Quantum energy of scalar vibrations on the prismatic pentagonal lattice at T = 1/2

The infinite prismatic pentagonal lattice has sites A, B and C in each cell (r₁,r₂). The bonds are A–B, A–B(−1,0), A–C(0,−1), B–C, C–C(1,0) and their translates, where a bare letter means cell 0. Each site has one displacement u, with mass 1 on A, B and 2 on C. Bonds have energy ½κ(u − u′)², with κ = 1 on every bond. With ħ and Boltzmann's constant 1, bound W, the excess of the quantum over the classical mean energy per mode.

Bounds are rounded outwards (lower ones down, upper ones up), and the gaps between them come from the printed numbers.

W is the mean of g = T(y coth y − 1), y = √x, over the eigenvalues x = ω² of D, the matrix of force constants with each row divided by the mass of its site. As a sum of 2Tx/(x + ν²) over Matsubara frequencies ν, g(x) has derivatives of alternating sign. The absolute entries of D map the site weights (2, 2, 1) to (11, 11, 5), at most 11/2 times as much, so x ≤ 11/2.

Each of the two sites A and B has one spring to mass 2 and two springs to mass 1, so Dᵢᵢ = 3 and (D²)ᵢᵢ = 3² + 1/2 + 2×1 = 23/2.
Site C has two springs to mass 2 and two springs to mass 1, so Dᵢᵢ = 2 and (D²)ᵢᵢ = 2² + 2×1/4 + 2×1/2 = 11/2.

For k = 0, 1, …, the moments mₖ = ⟨xᵏ⟩ begin 1, 8/3, 19/2, 116/3, 4051/24, 9197/12, 57027/16, 67353/4. The means of (11/2 − x)xᵏ begin 17/6, 31/6, 163/12, 351/8, 2591/16, 31253/48.

A Gauss, Radau or Lobatto rule replaces the spectrum by a few weighted nodes with the same moments up to order K, fixing none, one or both ends of x's range as nodes. The others are the roots of a polynomial that is orthogonal under the weight which vanishes at those ends. The rule integrates a Hermite interpolant of g, whose remainder has one sign, so rules with a node at 0 give lower bounds and the others upper bounds.
K = 1: Lobatto gives (17/33) g(0) + (16/33) g(11/2), so W ≥ 0.336.
   Gauss gives g(8/3), so W ≤ 0.382.
K = 2: Radau gives (43/171) g(0) + (128/171) g(57/16), so W ≥ 0.3653.
   Radau gives (289/375) g(31/17) + (86/375) g(11/2) ≈ 0.20993 + 0.15924, so W ≤ 0.3692.
K = 3: Lobatto gives (283/1793) g(0) + 0.68452 g(163/62) + (463/2937) g(11/2) ≈ 0 + 0.257796 + 0.109458, so W ≥ 0.36725.
   Gauss, from the roots of 86x² − 480x + 463, gives 0.539995 g(1.24013) + 0.4600047 g(4.341269) ≈ 0.103353 + 0.264310, so W ≤ 0.36767.
K = 4: Radau, from the roots of 1852x² − 11920x + 15611, gives 0.09085 g(0) + 0.5478903 g(1.829915) + 0.361255 g(4.60637) ≈ 0 + 0.1497176 + 0.2177899, so W ≥ 0.367507.
   Radau, from the roots of 1698x² − 7795x + 6074, gives 0.42853 g(0.99478) + 0.474101 g(3.59591) + 0.097373 g(11/2) ≈ 0.066743 + 0.233195 + 0.067610, so W ≤ 0.367548.
K = 5: Lobatto, from the roots of 12148x² − 69324x + 79095, gives 0.07112 g(0) + 0.4910216 g(1.576428) + 0.3764131 g(4.130190) + 0.0614452 g(11/2) ≈ 0 + 0.1172105 + 0.2076476 + 0.0426638, so W ≥ 0.367521.
   Gauss, from the roots of 740x³ − 5832x² + 12205x − 5756, gives 0.265943 g(0.665205) + 0.4359768 g(2.457282) + 0.2980801 g(4.758594) ≈ 0.0282546 + 0.1548003 + 0.1844713, so W ≤ 0.367527.

Gaps are relative to the last row's midpoint, W ≈ 0.368.
K | W ≥ | W ≤ | gap/W
6 | 0.36752430 | 0.36752475 | 0.00012%
7 | 0.367524489 | 0.367524538 | 1.3×10⁻⁵%
These rules and 20 exact moments took 0.06 s. The Wigner–Kirkwood series begins 4/9 − 19/180 + 116/2835 − 4051/226800 ≈ 0.3619. Over a range of T, K = 7 gives:
T | W ≥ | W ≤
2 | 0.109500 | 0.109501
1 | 0.210181 | 0.210182
1/2 | 0.367524 | 0.367525
1/4 | 0.535142 | 0.535175
1/8 | 0.64866 | 0.64961

Taking diagonal elements on C alone, with moments 1, 2, 11/2, 18, 527/8, 1037/4, …, bounds its kinetic energy per coordinate: 0.393129697 ≤ ⟨p²/2m⟩ ≤ 0.393129716, where classically it is 1/4.